Bound states of a network with six attractive vertices and three leads

The wires are AB, AD, BN, DJ, EG, GH, GI, IJ, JK of length 1; AC, DL, EF, JM of length 2; CE, IL, LN of length 3. Half-infinite leads start at F, H and J. A continuous ψ has the energy ∫ψ′² + Σαψ(vertex)², with α = −2 at F; α = −1 at C, E, I, M and N; α = 0 at A, D, J, K and L; α = 1 at B, G and H. Count the levels λ = −κ² below the continuum, and bound them.

Bounds on λ and κ are rounded outwards (lower ones down, upper ones up), and for the supersolution κ coth κℓ is rounded down and κ/sinh κℓ up. Percentages and factors come from the printed bounds, and are rounded up.

For given vertex values, named after the vertices, the least energy is approached with ψ linear on the wires and nearly constant on the leads:

5A²/2 + 3B² − C²/6 + 5D²/2 + 5E²/6 − 3F²/2 + 4G² + 2H² + 4I²/3 + 7J²/2 + K² + 7L²/6 − M²/2 + N²/3 − 2AB − AC − 2AD − 2BN − 2CE/3 − 2DJ − DL − EF − 2EG − 2GH − 2GI − 2IJ − 2IL/3 − 2JK − JM − 2LN/3
= −(3/2)(F + E/3)² + 2(H − G/2)² + (K − J)² − (1/2)(M + J)² + 3(B − A/3 − N/3)² − (1/6)(C + 3A + 2E)² + (5/3)(E + 3A/5 − 3G/5)² + (29/10)(G + 6A/29 − 10I/29)² + 3(J − D/3 − I/3)² + (256/87)(A − 87D/256 + 9I/128 − 29N/256)² + (1403/768)(D − 202I/1403 − 384L/1403 − 87N/1403)² + (2537/4209)(I − 1706L/2537 + 30N/2537)² + (11527/15222)(L − 5473N/11527)² − (2485/11527)N².

With four negative squares, there are exactly four negative levels.

Cutting every wire at its midpoint lowers all levels, and forcing ψ = 0 at a vertex's neighbours raises the lowest. Either way, each attractive vertex is left at the centre of a star, whose κ solves one equation.

vertex | cut star | pinned star
C | κ[tanh(κ) + tanh(3κ/2)] = 1, κ ≤ 0.714 | κ[coth(2κ) + coth(3κ)] = 1, κ ≥ 0.323
E | κ[tanh(κ/2) + tanh(κ) + tanh(3κ/2)] = 1, κ ≤ 0.627 | unbound: Σ1/ℓ = 11/6 ≥ 1
F | κ[1 + tanh(κ)] = 2, κ ≤ 1.109 | κ[1 + coth(2κ)] = 2, κ ≥ 0.98
I | κ[2 tanh(κ/2) + tanh(3κ/2)] = 1, κ ≤ 0.693 | unbound: Σ1/ℓ = 7/3 ≥ 1
M | κ[tanh(κ)] = 1, κ ≤ 1.2 | κ[coth(2κ)] = 1, κ ≥ 0.957
N | κ[tanh(κ/2) + tanh(3κ/2)] = 1, κ ≤ 0.816 | unbound: Σ1/ℓ = 4/3 ≥ 1

So −1.44 ≤ λ₁ ≤ −0.960.

For given vertex values, the least energy plus κ²∫ψ² is a quadratic form. Its matrix Q has the diagonal α + κ×(leads) + Σκ coth κℓ and the off-diagonals −κ/sinh κℓ. At κ = 1, (κ coth κℓ, κ/sinh κℓ) is (1.313, 0.851) for ℓ = 1; (1.037, 0.276) for ℓ = 2; (1.004, 0.100) for ℓ = 3. Rounded down and applied to (1, 1, 1, 1, 7, 53, 2, 1, 2, 1, 1, 1, 8, 1), Q gives

A: 3.663×1 − 0.851×(1 + 1) − 0.276×1 = 1.685
B: 3.626×1 − 0.851×(1 + 1) = 1.924
C: 1.041×1 − 0.276×1 − 0.100×7 = 0.065
D: 3.663×1 − 0.851×(1 + 1) − 0.276×1 = 1.685
E: 2.354×7 − 0.100×1 − 0.276×53 − 0.851×2 = 0.048
F: 0.037×53 − 0.276×7 = 0.029
G: 4.939×2 − 0.851×(7 + 1 + 2) = 1.368
H: 3.313×1 − 0.851×2 = 1.611
I: 2.630×2 − 0.851×(2 + 1) − 0.100×1 = 2.607
J: 5.976×1 − 0.851×(1 + 2 + 1) − 0.276×8 = 0.364
K: 1.313×1 − 0.851×1 = 0.462
L: 3.045×1 − 0.276×1 − 0.100×(2 + 1) = 2.469
M: 0.037×8 − 0.276×1 = 0.02
N: 1.317×1 − 0.851×1 − 0.100×1 = 0.366

Such a positive vector with no negative row (a supersolution) makes Q positive semidefinite, so λ₁ ≥ −1. In general Q has one negative pivot for each level below −κ². Take the pivots from A to N.

At κ = 0.999 they are 3.66, 3.43, 1.02, 3.45, 2.34, 0.0029, 1.18, 2.70, 1.87, 5.37, 1.18, 3.01, 0.021, 1.10, and at 0.998 the negative one is G's −6.3, so −0.9981 ≤ λ₁ ≤ −0.9960.
At κ = 0.977 they are 3.62, 3.40, 0.976, 3.40, 2.29, −0.041, 4.85, 3.13, 2.42, 5.37, 1.16, 2.95, 0.00042, 1.06, and at 0.976 the negative ones are F's −0.043 and M's −0.00051, so −0.9546 ≤ λ₂ ≤ −0.9525.
At κ = 0.469 they are 2.78, 2.81, 0.092, 2.10, 0.496, −1.27, 2.90, 2.22, 1.31, 2.91, 0.753, 1.41, −0.460, 0.011, and at 0.468 the negative ones are F's −1.3, M's −0.46 and N's −0.0071, so −0.21997 ≤ λ₃ ≤ −0.21902.
At κ = 0.28 they are 2.60, 2.68, −0.139, 2.48, 1.54, −1.31, 3.52, 2.03, 1.15, 2.70, 0.665, 1.09, −0.590, 0.00043, and at 0.279 the negative ones are C's −0.14, F's −1.3, M's −0.59 and N's −0.00085, so −0.07840 ≤ λ₄ ≤ −0.07784.

Against those upper bounds, κ² of the deepest cut stars overstates the binding energies by at most 45%, 30%, a factor of 3.1 and a factor of 6.6, and the supersolution, with κ set just above the numerical ground state's, overstates the first by at most 0.41%.